An angle-dependent inverse-square term in two dimensions

(a) In polar coordinates in two dimensions, let K = −∇² + 4r² + V(θ)/r² with V = 2 − 2 cos θ − (1/20) cos 2θ (ħ²/2m = 1). Decide whether K is bounded below, and if so enclose its lowest energy E₀.
(b) As in (a), with V = 2 − 2 cos θ − (1/10) cos 2θ.
(c) As in (a), with V = 2 − 2 cos θ − (1/5) cos 2θ.

Bounds are rounded outwards (lower ones down, upper ones up). Gaps and percentages come from the rounded numbers as printed.

(a) Let Λ be the lowest level of the angular operator H = −d²/dθ² + V. The radial problem has Λ/r², so by Hardy's inequality K is bounded below if Λ > 0, and not if Λ < 0. The ground state of H has no node, so work among states even in θ. With c = cos θ ∈ [−1, 1], V = −c²/10 − 2c + 41/20.

For real W(θ), integrating ‖ψ′ + Wψ‖² by parts gives H = A†A + U, with A = d/dθ + W and U = V + W′ − W². As A†A ≥ 0, Λ ≥ inf U, and a number lies under U if the difference can be written with no negative term. With W = (bc + a) sin θ, U = b²c⁴ + 2abc³ + (a² − b² + 2b − 1/10)c² + (−2ab + a − 2)c − a² − b + 41/20, and inf U is largest near a = 1.14 and b = −0.207. For W = (7/6 − 7c/30) sin θ,
  W′ = −7c²/15 + 7c/6 + 7/30 and W² = −49c⁴/900 + 49c³/90 − 98c²/75 − 49c/90 + 49/36
  U = 49c⁴/900 − 49c³/90 + 37c²/50 − 13c/45 + 83/90
  U − 53/60 = (1 − c)[(45/112)(c − 14/45)² + c²(247/2800 − 49c/900)] ≥ 0
so Λ ≥ 53/60 > 0.883.

Take ψ = 1 + 7c/5 + 3c²/5, so that ψ′ = (−6c/5 − 7/5) sin θ. Averaging over the normalized measure, ⟨cⁿ⁺²⟩/⟨cⁿ⟩ = (n + 1)/(n + 2) and odd moments vanish, so ⟨c²⟩ = 1/2, ⟨c⁴⟩ = 3/8 and ⟨c⁶⟩ = 5/16. Then
  norm = ⟨9c⁴/25 + 42c³/25 + 79c²/25 + 14c/5 + 1⟩ = 27/200 + 79/50 + 1 = 543/200
  kinetic = ⟨−36c⁴/25 − 84c³/25 − 13c²/25 + 84c/25 + 49/25⟩ = −27/50 − 13/50 + 49/25 = 29/25
  potential = ⟨−9c⁶/250 − 111c⁵/125 − 1469c⁴/500 − 789c³/250 + 389c²/500 + 187c/50 + 41/20⟩ = −9/800 − 4407/4000 + 389/1000 + 41/20 = 663/500
and Λ ≤ (29/25 + 663/500)/(543/200) = 2486/2715 < 0.916.

So K is bounded below. Its Friedrichs extension has E₀ = 4(1 + √Λ), which increases with Λ: E₀ ≥ 4(1 + √(53/60)) = 4 + 2√795/15 > 7.759 and E₀ ≤ 4(1 + √(2486/2715)) < 7.828.

So 7.759 ≤ E₀ ≤ 7.828, a gap of 0.88% of E₀ itself. Numerically (uncertified) E₀ ≈ 7.8232. On the same scale the lower bound misses it by 0.82%, and the upper by 0.061%.

(b) With c = cos θ ∈ [−1, 1], V = −c²/5 − 2c + 21/10.

With W = (bc + a) sin θ, U = b²c⁴ + 2abc³ + (a² − b² + 2b − 1/5)c² + (−2ab + a − 2)c − a² − b + 21/10, and inf U is largest near a = 1.17 and b = −0.194. For W = (19/16 − 7c/32) sin θ,
  W′ = −7c²/16 + 19c/16 + 7/32 and W² = −49c⁴/1024 + 133c³/256 − 1395c²/1024 − 133c/256 + 361/256
  U = 49c⁴/1024 − 133c³/256 + 3711c²/5120 − 75c/256 + 1163/1280
  U − 139/160 = (1 − c)[(2187/5440)(c − 17/54)² + c²(6063/87040 − 49c/1024)] ≥ 0
so Λ ≥ 139/160 > 0.868.

Take ψ = 1 + 7c/5 + 3c²/5, so that ψ′ = (−6c/5 − 7/5) sin θ. Averaging over the normalized measure, ⟨cⁿ⁺²⟩/⟨cⁿ⟩ = (n + 1)/(n + 2) and odd moments vanish, so ⟨c²⟩ = 1/2, ⟨c⁴⟩ = 3/8 and ⟨c⁶⟩ = 5/16. Then
  norm = ⟨9c⁴/25 + 42c³/25 + 79c²/25 + 14c/5 + 1⟩ = 27/200 + 79/50 + 1 = 543/200
  kinetic = ⟨−36c⁴/25 − 84c³/25 − 13c²/25 + 84c/25 + 49/25⟩ = −27/50 − 13/50 + 49/25 = 29/25
  potential = ⟨−9c⁶/125 − 132c⁵/125 − 809c⁴/250 − 419c³/125 + 209c²/250 + 97c/25 + 21/10⟩ = −9/400 − 2427/2000 + 209/500 + 21/10 = 641/500
and Λ ≤ (29/25 + 641/500)/(543/200) = 814/905 < 0.900.

So K is bounded below. Its Friedrichs extension has E₀ = 4(1 + √Λ), which increases with Λ: E₀ ≥ 4(1 + √(139/160)) = 4 + √1390/10 > 7.728 and E₀ ≤ 4(1 + √(814/905)) = 4 + 4√736670/905 < 7.794.

So 7.728 ≤ E₀ ≤ 7.794, a gap of 0.85% of E₀ itself. Numerically (uncertified) E₀ ≈ 7.7879. On the same scale the lower bound misses it by 0.77%, and the upper by 0.078%.

(c) With c = cos θ ∈ [−1, 1], V = −2c²/5 − 2c + 11/5.

With W = (bc + a) sin θ, U = b²c⁴ + 2abc³ + (a² − b² + 2b − 2/5)c² + (−2ab + a − 2)c − a² − b + 11/5, and inf U is largest near a = 1.21 and b = −0.170. For W = (49/40 − 3c/16) sin θ,
  W′ = −3c²/8 + 49c/40 + 3/16 and W² = −9c⁴/256 + 147c³/320 − 9379c²/6400 − 147c/320 + 2401/1600
  U = 9c⁴/256 − 147c³/320 + 4419c²/6400 − 101c/320 + 1419/1600
  U − 67/80 = (1 − c)[(c − 1/3)²(513/1280 − 9c/256) + (31/6400)(c + 1)] ≥ 0
so Λ ≥ 67/80 > 0.837.

Take ψ = 1 + 3c/2 + 3c²/4, so that ψ′ = (−3c/2 − 3/2) sin θ. Averaging over the normalized measure, ⟨cⁿ⁺²⟩/⟨cⁿ⟩ = (n + 1)/(n + 2) and odd moments vanish, so ⟨c²⟩ = 1/2, ⟨c⁴⟩ = 3/8 and ⟨c⁶⟩ = 5/16. Then
  norm = ⟨9c⁴/16 + 9c³/4 + 15c²/4 + 3c + 1⟩ = 27/128 + 15/8 + 1 = 395/128
  kinetic = ⟨−9c⁴/4 − 9c³/2 + 9c/2 + 9/4⟩ = −27/32 + 9/4 = 45/32
  potential = ⟨−9c⁶/40 − 81c⁵/40 − 381c⁴/80 − 15c³/4 + 37c²/20 + 23c/5 + 11/5⟩ = −9/128 − 1143/640 + 37/40 + 11/5 = 203/160
and Λ ≤ (45/32 + 203/160)/(395/128) = 1712/1975 < 0.867.

So K is bounded below. Its Friedrichs extension has E₀ = 4(1 + √Λ), which increases with Λ: E₀ ≥ 4(1 + √(67/80)) = 4 + √335/5 > 7.660 and E₀ ≤ 4(1 + √(1712/1975)) = 4 + 16√8453/395 < 7.725.

So 7.660 ≤ E₀ ≤ 7.725, a gap of 0.84% of E₀ itself. Numerically (uncertified) E₀ ≈ 7.7133. On the same scale the lower bound misses it by 0.69%, and the upper by 0.15%.